Diffusion coefficient of an exclusion process whose hops depend on four neighbours

Each site of an infinite chain is empty (0) or holds a particle (1). Strings of adjacent sites change at these rates:
001000 ⇌ 000100: 2 both ways
001011 ⇌ 000111: 1 both ways
011001 ⇌ 010101: 1 both ways
011010 ⇌ 010110: 1 both ways
011011 ⇌ 010111: 5 both ways
101001 ⇌ 100101: 1 both ways
101010 ⇌ 100110: 1 both ways
101011 ⇌ 100111: 5 both ways
111000 ⇌ 110100: 1 both ways
111001 ⇌ 110101: 5 both ways
111010 ⇌ 110110: 5 both ways
111011 ⇌ 110111: 3 both ways
In equilibrium the sites are independent, and 0, 1 have probabilities 2/3, 1/3. Particles are conserved, so there is no gap: if nothing else is conserved, hydrodynamics predicts that a wave of small wave number k relaxes at the rate Dk². Bound the Green–Kubo coefficient D.

Bounds are rounded outwards (lower ones down, upper ones up). Percentages come from the printed bounds, and the one after “at least” is rounded down.

The density is 1/3, and the particle number's variance per site is χ = 2/9. By the Varadhan–Spohn formula, Dχ is the infimum of ΣPc(d + δG)². The sum is over the forward moves, of probability P, rate c and particle displacement d, and δG is the change in any weighted count G of local patterns. G = 0 gives Dχ ≤ (32/729)(2) + (8/729) + (8/729) + (8/729) + (4/729)(5) + (8/729) + (8/729) + (4/729)(5) + (8/729) + (4/729)(5) + (4/729)(5) + (2/729)(3) = 22/81, so D ≤ 11/9.

Upper bounds. Let N count a pattern, with * for any site. Scaling one count optimally removes b²/A, where b = ΣPc·d·δG and A = ΣPc·δG². For G = N(1**11) − N(11**1), the flux Pc, in units of 1/59049, splits by (d, δG) as (1, −2): 64, (1, −1): 1952, (1, 0): 9510, (1, 1): 4352, (1, 2): 160. The distinct gains from a pattern of up to 5 sites that contains no 0, alone or less its mirror image:
G | b | A | D ≤
N(1**11) | 16/729 | 296/2187 | 1.207
N(1**11) − N(11**1) | 32/729 | 800/6561 | 1.152
Together, N(1**11) − N(11**1), N(1*111) − N(111*1) and N(1*11) − N(11*1) have A = [[2400,1008,−432], [1008,1616,1056], [−432,1056,2736]]/19683 and b = (32/729, 0, 0). The weights −A⁻¹b = (−0.726, 0.706, −0.387) remove b·A⁻¹b, and give D ≤ 1.079.

Lower bounds. Take other reversible rates a, of either sign, on the same moves, such that forward minus backward rates in a window equal h(window less its last site) − h(window less its first). Then ΣPa·δG = 0 for every G, and Cauchy–Schwarz gives Dχ ≥ (ΣPad)²/Σ(Pa²/c).
With each rule padded to 6 sites, take a = 1 for 001011→000111, 1 for 011010→010110, 2 for 011011→010111, 1 for 101011→100111, 1 for 111000→110100, 1 for 111001→110101, 2 for 111010→110110, 3 for 111011→110111, and otherwise 0. Then h = [**111] − [*1*11] + [*111*] − [11*1*] + [111**], where brackets test a pattern. So Dχ ≥ (2/27)²/(38/729), and D ≥ 9/19.

Optimizing over all patterns, or all such rates, within a window:
sites | independent choices of a | D ≥ | D ≤ | seconds
2 | – | – | 1.223 | <0.01
3 | – | – | 1.223 | <0.01
4 | – | – | 1.223 | <0.01
5 | – | – | 1.079 | 0.01
6 | 2 | 0.4744 | 0.9188 | 0.1
7 | – | – | 0.8625 | 0.1
8 | 4 | 0.5144 | 0.8190 | 0.5
10 | 15 | 0.5478 | – | 1

So 0.5478 ≤ D ≤ 0.8190, a width of 33% of the upper bound. The uncorrelated estimate G = 0 is too high by at least 49%. With the same rates at other densities (a on 8 sites, G on 7):
density | bound from G = 0 | D ≥ | D ≤
1/19 | 1.629 | 1.561 | 1.592
1/7 | 1.221 | 0.8537 | 1.038
3/5 | 2.514 | 1.932 | 2.212
9/11 | 3.472 | 3.003 | 3.295